When does the well r e^(−r) + 4e^(−3r) first bind in the s wave? Pointwise and averaged bounds

Take H = −∇² − g v(r) (ħ = 1, mass ½) in the continuum in three dimensions, with v(r) = r e^(−r) + 4e^(−3r). Bound states with ℓ = 0 appear at g = g₁, g₂, …. Write the radial function at zero energy as f/r, and bound g₁ by iterating from f₀ = 1 − e^(−r). Compare the start 1 − e^(−2r), and the case of v multiplied by e^(−r).

Bounds are rounded outwards (lower ones down, upper ones up), and Temple's parameter ρ is rounded down. Errors and gaps come from the printed numbers.

Let h = Gf be the bounded solution of −h″ = v f with h(0) = 0. G has a positive kernel and eigenvalues 1/gⱼ, so g₁ lies between the extremes of f/Gf for any positive f (Collatz–Wielandt). Put fₙ₊₁ = Gfₙ.

v f₀ = r e^(−r) − r e^(−2r) + 4e^(−3r) − 4e^(−4r)
f₁ = 35/18 − (2 + r)e^(−r) + (1/4 + r/4)e^(−2r) − 4e^(−3r)/9 + e^(−4r)/4
f₀/f₁ has its minimum 1/(35/18) = 18/35 ≈ 0.51429 at r = ∞, and has its maximum, from the slopes, 1/(13/12) = 12/13 ≈ 0.92308 at r = 0.
v f₁ = 35r e^(−r)/18 − (2r + r²)e^(−2r) + (70/9 + r/4 + r²/4)e^(−3r) − (8 + 40r/9)e^(−4r) + (1 + 5r/4)e^(−5r) − 16e^(−6r)/9 + e^(−7r)
f₂ = 875101/264600 − (35/9 + 35r/18)e^(−r) + (7/8 + r + r²/4)e^(−2r) − (73/81 + 7r/108 + r²/36)e^(−3r) + (23/36 + 5r/18)e^(−4r) − (3/50 + r/20)e^(−5r) + 4e^(−6r)/81 − e^(−7r)/49
f₁/f₂ has its minimum (35/18)/(875101/264600) = 514500/875101 ≈ 0.58793 at r = ∞, and has its maximum, from the slopes, (13/12)/(1249/756) = 819/1249 ≈ 0.65572 at r = 0. Then f₃ and f₄ are found in the same way, but not written out.

G is symmetric, so aᵢ₊ⱼ = ∫₀^∞ v fᵢ fⱼ dr depends only on i + j, and each aₖ/aₖ₊₁ is a Rayleigh quotient above g₁.
a₀ = 1 − 1/2 + 4/3 + 1/9 − 2 + 4/5 = 67/90 ≈ 0.7444444
a₁ = 1075/896 ≈ 1.199777, a₀/a₁ = 30016/48375 ≈ 0.6204858
a₂ ≈ 1.9660756, a₁/a₂ ≈ 0.6102394
a₃ ≈ 3.2326960, a₂/a₃ ≈ 0.6081845
a₄ ≈ 5.3189352, a₃/a₄ ≈ 0.6077713

Temple's inequality needs a number ρ ≤ g₂. Here Tr G = ∫ r v dr = 22/9 ≈ 2.4444, so g₁ ≤ a₁/a₂ ≤ 0.6103 gives g₂ ≥ 1/(22/9 − 1/0.6103) ≥ 1.24. With ρ = 1.24, g₁ ≥ (ρaₖ₊₁ − aₖ)/(ρaₖ₊₂ − aₖ₊₁) if the numerator is positive, and k = 0 gives about 0.743279/1.23816. The row for fₙ gives the extremes of fₙ₋₁/fₙ, and then Temple's lower and Rayleigh's upper bound from the unrounded moments up to a₂ₙ, each pair with its relative gap.

iterate | least ratio | greatest | gap/g₁ | Temple | Rayleigh | gap/g₁
f₁ | 0.514 | 0.924 | 67% | 0.6003 | 0.6103 | 1.6%
f₂ | 0.587 | 0.656 | 11% | 0.60737 | 0.60778 | 0.067%
f₃ | 0.6035 | 0.6169 | 2.2% | 0.607655 | 0.6076713 | 0.0027%
f₄ | 0.60682 | 0.6095 | 0.44% | 0.60766650 | 0.60766716 | 0.00011%

A validated node count gives 0.607666984 < g₁ < 0.607666985, and g₂ ≈ 3.011. Measured from the middle of that interval, the last step divided the least ratio's error by 4.9 and Rayleigh's by 25. Knowing g₂ ≥ 3.01 would raise Temple's bound at f₂ to 0.60766671, and cut its error from 0.049% to 0.000045%.

Starting instead from f₀ = 1 − e^(−2r):
v f₀ = r e^(−r) + (4 − r)e^(−3r) − 4e^(−5r)
f₁ = 1492/675 − (2 + r)e^(−r) − (10/27 − r/9)e^(−3r) + 4e^(−5r)/25
f₀/f₁ has its minimum 1/(1492/675) = 675/1492 ≈ 0.45241 at r = ∞, and has its maximum, from the slopes, 2/(64/45) = 45/32 = 1.40625 at r = 0.
v f₁ = 1492r e^(−r)/675 − (2r + r²)e^(−2r) + 5968e^(−3r)/675 − (8 + 118r/27 − r²/9)e^(−4r) − (40/27 − 136r/225)e^(−6r) + 16e^(−8r)/25
f₂ = 120329/31104 − (2984/675 + 1492r/675)e^(−r) + (7/8 + r + r²/4)e^(−2r) − 5968e^(−3r)/6075 + (2191/3456 + 115r/432 − r²/144)e^(−4r) + (8/225 − 34r/2025)e^(−6r) − e^(−8r)/100
f₁/f₂ has its minimum (1492/675)/(120329/31104) = 1718784/3008225 ≈ 0.57136 at r = ∞, and has its maximum, from the slopes, (64/45)/(8587/4320) = 6144/8587 ≈ 0.71550 at r = 0.
a₀ = 1 + 4/3 − 2/9 − 8/5 + 1/25 + 4/7 = 1768/1575 ≈ 1.122540
a₁ = 824029/486000 ≈ 1.695533, a₀/a₁ = 3818880/5768203 ≈ 0.6620571
a₂ ≈ 2.742453, a₁/a₂ ≈ 0.6182541
So a₁/a₂ gives g₁ ≤ 0.619, an error of 1.9% instead of 0.43%, and f₁/f₂ lies between 0.571 and 0.716, a gap of 24% instead of 11%.

For v multiplied by e^(−r), from f₀ = 1 − e^(−r):
v f₀ = r e^(−2r) − r e^(−3r) + 4e^(−4r) − 4e^(−5r)
f₁ = 359/1350 − (1/4 + r/4)e^(−2r) + (2/27 + r/9)e^(−3r) − e^(−4r)/4 + 4e^(−5r)/25
f₀/f₁ has an interior minimum just above 2.82 at r ≈ 0.23, and has its maximum 1/(359/1350) = 1350/359 ≈ 3.7604 at r = ∞. Then f₂ is found in the same way, but not written out.
a₀ = 1/4 − 2/9 + 1 + 1/16 − 8/5 + 2/3 = 113/720 ≈ 0.1569444
a₁ = 9662579/190512000 ≈ 0.05071900, a₀/a₁ = 29899800/9662579 ≈ 3.094391
a₂ ≈ 0.01647466, a₁/a₂ ≈ 3.078607
a₃ ≈ 0.005357027, a₂/a₃ ≈ 3.075336
a₄ ≈ 0.001742339, a₃/a₄ ≈ 3.074618
Tr G = 1/2 = 0.5 and g₁ ≤ a₁/a₂ ≤ 3.079 allow ρ = 5.7. Temple's quotient at f₂ is about 0.0140604/0.00457431, so the moments give 3.07377 ≤ g₁ ≤ 3.07462, while f₁/f₂ lies between 2.996 and 3.165. These gaps are 0.028% and 5.5% of the node count's g₁ ≈ 3.074.